A lower bound worked in full for FSiP, (4e, 4o)

The model geometry is linear, with these bond lengths in Å: Si–F 1.60; Si–P 1.95. H is the Coulomb Hamiltonian of 4 electrons in the 4 natural orbitals of a ¹A₁ CASSCF/cc-pVDZ solution, with 17 inner orbitals (11 a₁, 3 b₁, 3 b₂) kept full.

Orbitals (C2v labels; main atomic weights):
1 (b₁), 2 (b₂): π(Si–P); P 3p 61%, Si 3p 36%
3 (b₁), 4 (b₂): π*(Si–P); Si 3p 57%, P 3p 38%

With E_pq = Σ_σ a†_pσ a_qσ, and leaving out the constant energy of the nuclei and inner orbitals, H = Σ h_pq E_pq + ½ Σ (pq|rs)(E_pq E_rs − δ_qr E_ps). The integrals below, rounded to whole millihartrees (mEh), define this finite model, whose lower bounds say nothing about the continuum. Those not related to them by permutation symmetry are zero.
h₁₁ = −1302, h₂₂ = −1302, h₃₃ = −1051, h₄₄ = −1051, h₁₃ = 72, h₂₄ = 72
(11|11) = 350, (22|22) = 350, (33|33) = 340, (44|44) = 340, (11|22) = 317, (11|33) = 332, (11|44) = 305, (22|33) = 305, (22|44) = 332, (33|44) = 310
(12|12) = 16, (13|13) = 87, (14|14) = 10, (23|23) = 10, (24|24) = 87, (34|34) = 15
(11|13) = −26, (11|24) = −22, (12|14) = −2, (12|23) = −2, (12|34) = 13, (13|22) = −22, (13|24) = 67, (13|33) = −6, (13|44) = −7, (14|23) = 10, (22|24) = −26, (24|33) = −7, (24|44) = −6

Enclose its lowest singlet energy E by a trial state and a certificate short enough to check.

Energy bounds are rounded outwards (lower ones down, upper ones up), and floors on eigenvalues and the certificate's constant are rounded down. Gaps come from the printed energies.

The determinant Φ with occupations |2200⟩ has E₀ = 2h₁₁ + 2h₂₂ + (11|11) + (22|22) + 4(11|22) − 2(12|12) = −3272. These orthogonal functions have its spin:
E₃₁E₄₂Φ, with squared norm 4 and coupling to Φ 4(13|24) − 2(14|23) = 248
E₃₁²Φ/2, with coupling to Φ (13|13) = 87, lies −2h₁₁ + 2h₃₃ − (11|11) + (33|33) − 4(11|22) + 4(22|33) + 2(12|12) − 2(23|23) = 456 above it
E₄₂²Φ/2, with coupling to Φ (24|24) = 87
E₃₁²E₄₂²Φ/4, with coupling to Φ 0
On Φ and these, H − E₀ has the lower triangle [0; 248, 2462; 87, 242, 456; 87, 242, 0, 456; 0, 248, 87, 87, 958]. The coefficients 1, −0.07, −0.15, −0.15, 0.04 give E ≤ −3272 − 46.1162/1.0662 ≤ −3315.25. Full CI, which is numerically exact, gives E ≤ −3317.291, so the correlation energy E₀ − E is 45.291 mEh.

On 4 electrons, H is a sum over pairs of K = (h + h′)/3 + v, where h and h′ act on the pair's two electrons and v is their repulsion. A singlet has on average 3 singlet and 3 triplet pairs. Each costs at least K's lowest eigenvalue for its spin (the D condition). The normalized pair 11 has 2×(−1302)/3 + 350 = −518.0, and 12 has (−1302 − 1302)/3 + 317 ± 16. Here are K's blocks, as rounded lower triangles, each with a floor on its eigenvalues that was proved by exact elimination.
Singlet 11, 13, 22, 24, 33, 44: [−518.0; −2.8, −365.3; 16.0, −2.8, −518.0; −2.8, 23.0, −2.8, −365.3; 87.0, 25.5, 10.0, 0, −360.7; 10.0, 0, 87.0, 25.5, 15.0, −360.7] ≥ −565.9
Singlet 12, 14, 23, 34: [−535.0; 0, −469.3; 0, 80.0, −469.3; 77.0, 17.0, 17.0, −375.7] ≥ −566.6
Triplet 12, 14, 23, 34: [−567.0; 4.0, −489.3; −4.0, −54.0, −489.3; 57.0, 17.0, −17.0, −405.7] ≥ −585.2
Triplet 13, 24: [−539.3; 3.0, −539.3] ≥ −542.4
So E ≥ −3×566.6 − 3×585.2 = −3455.4, a gap of 305% of the correlation energy.

Holes give the Q condition. The full shell has the Fock elements F₁₁ = −1302 + 350 + 2×317 − 16 + 2×332 − 87 + 2×305 − 10 = 843, F₂₂ = −1302 + 350 + 2×317 − 16 + 2×305 − 10 + 2×332 − 87 = 843, F₃₃ = −1051 + 340 + 2×332 − 87 + 2×305 − 10 + 2×310 − 15 = 1071, F₄₄ = −1051 + 340 + 2×305 − 10 + 2×332 − 87 + 2×310 − 15 = 1071, F₁₃ = −16 and F₂₄ = −16, and the energy tr(h + F) = −878. Its 4 holes have −F for h and the same repulsion, and form 3 singlet and 3 triplet pairs.
Singlet 11, 13, 22, 24, 33, 44: [−212.0; −29.2, −219.0; 16.0, −2.8, −212.0; −2.8, 23.0, −29.2, −219.0; 87.0, −0.9, 10.0, 0, −374.0; 10.0, 0, 87.0, −0.9, 15.0, −374.0] ≥ −420.4
Singlet 12, 14, 23, 34: [−229.0; −18.7, −323.0; −18.7, 80.0, −323.0; 77.0, −1.7, −1.7, −389.0] ≥ −420.4
Triplet 12, 14, 23, 34: [−261.0; −14.7, −343.0; 14.7, −54.0, −343.0; 57.0, −1.7, 1.7, −419.0] ≥ −437.6
Triplet 13, 24: [−393.0; 3.0, −393.0] ≥ −396.0
So E ≥ −878 − 3×420.4 − 3×437.6 = −3452.0, a gap of 297%.

Subtracting squares first does better. Let γ_pq = ⟨E_pq⟩ and Γ_pq,rs = Σ_στ ⟨a†_pσ a†_qτ a_sτ a_rσ⟩ = Γ_qp,sr = Γ_rs,pq in a real state, so that ⟨H⟩ = Σ h_pq γ_pq + ½ Σ (pr|qs) Γ_pq,rs. ‖B‖² is ⟨B†B⟩ summed over any spin components, and P†_pq = a†_p↑a†_q↓ + a†_q↑a†_p↓ (one term if p = q).
s₁ = ‖E₁₃ + 0.57E₂₄ + 0.25E₃₁ + 0.24E₄₂‖² = 0.0625γ₁₁ + 0.0576γ₂₂ + γ₃₃ + 0.3249γ₄₄ + 1.0625Γ₁₃,₃₁ + 0.3825Γ₂₄,₄₂ + 0.5Γ₁₁,₃₃ + 0.765Γ₁₂,₃₄ + 1.26Γ₁₄,₃₂ + 0.2736Γ₂₂,₄₄
s₂ = ‖P†₂₂ + 0.38P†₁₁ + 0.19P†₄₄ + 0.07P†₃₃‖² = 1.1854 − 0.1444γ₁₁ − γ₂₂ − 0.0049γ₃₃ − 0.0361γ₄₄ + 0.0722Γ₁₁,₁₁ + 0.5Γ₂₂,₂₂ + 0.00245Γ₃₃,₃₃ + 0.01805Γ₄₄,₄₄ + 0.38Γ₁₁,₂₂ + 0.0266Γ₁₁,₃₃ + 0.0722Γ₁₁,₄₄ + 0.07Γ₂₂,₃₃ + 0.19Γ₂₂,₄₄ + 0.0133Γ₃₃,₄₄
s₃ = ‖E₂₄ + 0.24E₃₃ + 0.17E₄₂ + 0.15E₃₁‖² = 0.0225γ₁₁ + 0.0289γ₂₂ + 0.0576γ₃₃ + γ₄₄ + 0.072γ₁₃ + 0.0225Γ₁₃,₃₁ + 1.0289Γ₂₄,₄₂ + 0.0576Γ₃₃,₃₃ + 0.3Γ₁₂,₃₄ + 0.072Γ₁₃,₃₃ + 0.051Γ₁₄,₃₂ + 0.34Γ₂₂,₄₄ + 0.5616Γ₂₃,₄₃
s₄ = ‖P†₁₂ + 0.19P†₃₄ − 0.06P†₂₃‖² = 2.0794 − γ₁₁ − 1.0036γ₂₂ − 0.0397γ₃₃ − 0.0361γ₄₄ + 0.12γ₁₃ + 0.0228γ₂₄ + Γ₁₂,₁₂ + Γ₁₂,₂₁ + 0.0036Γ₂₃,₂₃ + 0.0036Γ₂₃,₃₂ + 0.0361Γ₃₄,₃₄ + 0.0361Γ₃₄,₄₃ − 0.12Γ₁₂,₂₃ − 0.12Γ₁₂,₃₂ + 0.38Γ₁₂,₃₄ + 0.38Γ₁₂,₄₃ − 0.0228Γ₂₃,₃₄ − 0.0228Γ₂₃,₄₃
s₅ = ‖P†₁₁ + 0.17P†₃₃ − 0.12P†₁₃‖² = 1.0577 − 1.0144γ₁₁ − 0.0433γ₃₃ + 0.2808γ₁₃ + 0.5Γ₁₁,₁₁ + 0.0144Γ₁₃,₁₃ + 0.0144Γ₁₃,₃₁ + 0.01445Γ₃₃,₃₃ − 0.24Γ₁₁,₁₃ + 0.17Γ₁₁,₃₃ − 0.0408Γ₁₃,₃₃
s₆ = ‖E₁₄ − 0.66E₃₄ − 0.3E₁₂‖² = 0.09γ₂₂ + 1.4356γ₄₄ − 0.6γ₂₄ + 0.09Γ₁₂,₂₁ + Γ₁₄,₄₁ + 0.4356Γ₃₄,₄₃ − 0.6Γ₁₂,₄₁ + 0.396Γ₁₄,₂₃ − 1.32Γ₁₄,₄₃
s₇ = ‖E₂₁ + 0.95E₄₃ − 0.74E₁₂ − 0.63E₃₄‖² = γ₁₁ + 0.5476γ₂₂ + 0.9025γ₃₃ + 0.3969γ₄₄ + 1.5476Γ₁₂,₂₁ + 1.2994Γ₃₄,₄₃ − 1.48Γ₁₁,₂₂ − 2.666Γ₁₃,₂₄ + 2.8324Γ₁₄,₂₃ − 1.197Γ₃₃,₄₄
s₈ = ‖E₂₃ + 0.49E₁₄‖² = γ₃₃ + 0.2401γ₄₄ + 0.2401Γ₁₄,₄₁ + Γ₂₃,₃₂ + 0.98Γ₁₃,₄₂
s₉ = ‖P†₁₁ − 0.38P†₂₂ + 0.17P†₃₃ − 0.05P†₄₄‖² = 1.1758 − γ₁₁ − 0.1444γ₂₂ − 0.0289γ₃₃ − 0.0025γ₄₄ + 0.5Γ₁₁,₁₁ + 0.0722Γ₂₂,₂₂ + 0.01445Γ₃₃,₃₃ + 0.00125Γ₄₄,₄₄ − 0.38Γ₁₁,₂₂ + 0.17Γ₁₁,₃₃ − 0.05Γ₁₁,₄₄ − 0.0646Γ₂₂,₃₃ + 0.019Γ₂₂,₄₄ − 0.0085Γ₃₃,₄₄

In ⟨H⟩ − 122s₁ − 85s₂ − 69s₃ − 26.8s₄ − 61.8s₅ − 18.3s₆ − 9s₇ − 31.7s₈ − 11s₉, these coefficients change:
constant: −1.1854×85 − 2.0794×26.8 − 1.0577×61.8 − 1.1758×11 ≥ −234.79
γ₁₁: −1302 − 0.0625×122 + 0.1444×85 − 0.0225×69 + 26.8 + 1.0144×61.8 − 9 + 11 ≈ −1207.41
γ₂₂: −1302 − 0.0576×122 + 85 − 0.0289×69 + 1.0036×26.8 − 0.09×18.3 − 0.5476×9 + 0.1444×11 ≈ −1204.11
γ₃₃: −1051 − 122 + 0.0049×85 − 0.0576×69 + 0.0397×26.8 + 0.0433×61.8 − 0.9025×9 − 31.7 + 0.0289×11 ≈ −1212.32
γ₄₄: −1051 − 0.3249×122 + 0.0361×85 − 69 + 0.0361×26.8 − 1.4356×18.3 − 0.3969×9 − 0.2401×31.7 + 0.0025×11 ≈ −1193.03
γ₁₃: 144 − 0.072×69 − 0.12×26.8 − 0.2808×61.8 ≈ 118.46
γ₂₄: 144 − 0.0228×26.8 + 0.6×18.3 ≈ 154.37
Γ₁₁,₁₁: 175 − 0.0722×85 − 0.5×61.8 − 0.5×11 ≈ 132.46
Γ₁₂,₁₂: 317 − 26.8 = 290.2
Γ₁₂,₂₁: 16 − 26.8 − 0.09×18.3 − 1.5476×9 ≈ −26.38
Γ₁₃,₁₃: 332 − 0.0144×61.8 ≈ 331.11
Γ₁₃,₃₁: 87 − 1.0625×122 − 0.0225×69 − 0.0144×61.8 ≈ −45.07
Γ₁₄,₄₁: 10 − 18.3 − 0.2401×31.7 ≈ −15.91
Γ₂₂,₂₂: 175 − 0.5×85 − 0.0722×11 ≈ 131.71
Γ₂₃,₂₃: 305 − 0.0036×26.8 ≈ 304.9
Γ₂₃,₃₂: 10 − 0.0036×26.8 − 31.7 ≈ −21.8
Γ₂₄,₄₂: 87 − 0.3825×122 − 1.0289×69 ≈ −30.66
Γ₃₃,₃₃: 170 − 0.00245×85 − 0.0576×69 − 0.01445×61.8 − 0.01445×11 ≈ 164.77
Γ₃₄,₃₄: 310 − 0.0361×26.8 ≈ 309.03
Γ₃₄,₄₃: 15 − 0.0361×26.8 − 0.4356×18.3 − 1.2994×9 ≈ −5.63
Γ₄₄,₄₄: 170 − 0.01805×85 − 0.00125×11 ≈ 168.45
Γ₁₁,₁₃: −52 + 0.24×61.8 ≈ −37.17
Γ₁₁,₂₂: 16 − 0.38×85 + 1.48×9 + 0.38×11 = 1.2
Γ₁₁,₃₃: 87 − 0.5×122 − 0.0266×85 − 0.17×61.8 − 0.17×11 ≈ 11.36
Γ₁₁,₄₄: 10 − 0.0722×85 + 0.05×11 ≈ 4.41
Γ₁₂,₂₃: −4 + 0.12×26.8 ≈ −0.78
Γ₁₂,₃₂: −44 + 0.12×26.8 ≈ −40.78
Γ₁₂,₃₄: 134 − 0.765×122 − 0.3×69 − 0.38×26.8 ≈ 9.79
Γ₁₂,₄₁: −4 + 0.6×18.3 = 6.98
Γ₁₂,₄₃: 20 − 0.38×26.8 ≈ 9.82
Γ₁₃,₂₄: 26 + 2.666×9 ≈ 49.99
Γ₁₃,₃₃: −12 − 0.072×69 + 0.0408×61.8 ≈ −14.45
Γ₁₃,₄₂: 20 − 0.98×31.7 ≈ −11.07
Γ₁₄,₂₃: 26 − 0.396×18.3 − 2.8324×9 ≈ −6.74
Γ₁₄,₃₂: 134 − 1.26×122 − 0.051×69 ≈ −23.24
Γ₁₄,₄₃: 1.32×18.3 ≈ 24.16
Γ₂₂,₃₃: 10 − 0.07×85 + 0.0646×11 ≈ 4.76
Γ₂₂,₄₄: 87 − 0.2736×122 − 0.19×85 − 0.34×69 − 0.019×11 ≈ 13.8
Γ₂₃,₃₄: 0.0228×26.8 ≈ 0.61
Γ₂₃,₄₃: −14 − 0.5616×69 + 0.0228×26.8 ≈ −52.14
Γ₃₃,₄₄: 15 − 0.0133×85 + 1.197×9 + 0.0085×11 ≈ 24.74
Sharing each, unrounded, among its equal moments gives new integrals, and a new K.
Singlet 11, 13, 22, 24, 33, 44: [−540.02; 1.64, −520.54; 1.20, −2.83, −539.33; −2.83, 19.46, −0.38, −497.71; 11.36, 17.71, 4.76, 0, −478.68; 4.41, 0, 13.80, 27.90, 24.74, −458.45] ≥ −542.39
Singlet 12, 14, 23, 34: [−540.02; 7.22, −511.06; −1.04, −14.99, −522.37; 9.80, 24.82, −0.04, −498.38] ≥ −542.40
Triplet 12, 14, 23, 34: [−487.27; 0.24, −479.24; 0.26, 8.25, −478.78; −0.02, 0.67, 0.65, −487.12] ≥ −487.30
Triplet 13, 24: [−430.40; 30.53, −436.39] ≥ −464.08
So E ≥ −234.79 − 3×542.40 − 3×487.30 = −3323.89, a gap of 15%, and with the short trial state −3323.89 ≤ E ≤ −3315.25.

What each square buys, with the weights optimized afresh each time:
square | E ≥ with those up to it | E ≥ with all but it
s₁ | −3370.3 | −3429.5
s₂ | −3363.9 | −3354.3
s₃ | −3355.1 | −3338.9
s₄ | −3346.8 | −3354.3
s₅ | −3333.1 | −3335.9
s₆ | −3330.5 | −3329.8
s₇ | −3328.5 | −3326.9
s₈ | −3325.2 | −3328.5
s₉ | −3323.7 | −3325.2

A semidefinite program over all squares of aa, a†a† and a†a (DQG) certifies −3318.917 (a gap of 3.6%, in 0.02 s). Adding T1 and T2′, the sums of two squares of cubic operators whose three-electron terms cancel, gives −3317.760 (a gap of 1.0%, in 0.04 s).